The mixture A₂B₂ in a three-dimensional trap, with Coulomb forces

Two bosons A of mass 1 and two bosons B of mass 4 move in ℝ³, each with p²/2m + ½mx² (ħ = ω = 1). A pair at distance r has V = 4.5/r for AA, V = 1.5/r for AB and V = 0.5/r for BB. E is the ground-state energy.

Bounds, including those on the pairs' levels, are rounded outwards (lower ones down, upper ones up). The gap and its percentage come from the printed numbers.

The total mass is 2 + 8 = 10. Post's identity makes H − 3/2 a sum of pair terms ½wp² + ½kr² + V, with k = mm′/10 and w = (m + m′)²/(10mm′). Bazley's projection certifies their levels.
pair | number | k | w | √(wk) | first order | level ≥
AA | 1 | 1/10 | 2/5 | 0.2000 | 0.3000 + 3.5905 | 2.0741
AB | 4 | 2/5 | 5/8 | 0.5000 | 0.7500 + 1.5139 | 1.9109
BB | 1 | 8/5 | 2/5 | 0.8000 | 1.2000 + 0.7979 | 1.9158
So E ≥ 1.5 + 2.0741 + 4 × 1.9109 + 1.9158 = 13.1335.

The internal kinetic energy of A₂ and B₂ can be reshared, since any normalized mix of pᵢ − P/N, pⱼ − P′/N′ and two species' relative momentum is conjugate to r, with P and P′ their total momenta. A share s from N bosons of total mass M gives like pairs w = 4s/M, and n unlike pairs √w = Σ√(s(N − 1)²/Mn) + √((M + M′)²/10MM′n). A gives 0.17 (was 1/5) to AA and 0.83 (was 4/5) to AB; B gives 0.15 (was 1/5) to AB and 0.85 (was 4/5) to BB (0.53 s to optimize).
pair | w, rounded down | √(wk) | first order | level ≥
AA | 0.17 × 2 ≥ 0.34000 | 0.1844 | 0.2766 + 3.7394 | 2.0601
AB | [√(0.83 × 1/8) + √(0.15 × 1/32) + √(5/32)]² ≥ 0.61756 | 0.4970 | 0.7455 + 1.5184 | 1.9079
BB | 0.85 × 1/2 ≥ 0.42500 | 0.8246 | 1.2369 + 0.7859 | 1.9450
Now E ≥ 1.5 + 2.0601 + 4 × 1.9079 + 1.9450 = 13.1367.

From above take exp(−½Σar²), with a = −0.094 for AA, 0.25 for AB and 1.2 for BB. A pair has ⟨r²⟩ = (3/2)R and ⟨1/r⟩ = 2/√(πR), where R is its resistance in a network of conductances a. Modes within A have stiffness −2 × 0.094 + 2 × 0.25 = 0.312 and within B have stiffness 2 × 0.25 + 2 × 1.2 = 2.9. Energies are rounded up.
pair | R | (3/4)a(1/m + 1/m′) | (3/4)kR | ⟨V⟩ | all such pairs
AA | 2/0.312 ≈ 6.410 | −0.1410 | 0.4808 | 2.0056 | 2.3454
AB | (1/2)/0.312 + (1/2)/2.9 + 1/1.000 ≈ 2.775 | 0.2344 | 0.8325 | 1.0161 | 8.3320
BB | 2/2.9 ≈ 0.68966 | 0.4500 | 0.8276 | 0.6794 | 1.9570
With the centre of mass, E ≤ 14.1344.

So 13.1367 ≤ E ≤ 14.1344. The gap 0.9977 is 15% of the trial state's Σ|⟨V⟩| = 6.75, and resharing gained little. Gaussians of the unrounded widths overshoot the reshared levels by totals of 0.4661 for AA, 0.4304 for AB and 0.0242 for BB, leaving 0.0770 for the trial state's extra kinetic energy and rounding.

Scaling every V gives:
V for AB | A's share to AB | Post | reshared | upper
0.3/r | 0.88 | 7.818 | 7.825 | 7.951
6/r | 0.81 | 26.343 | 26.343 | 30.169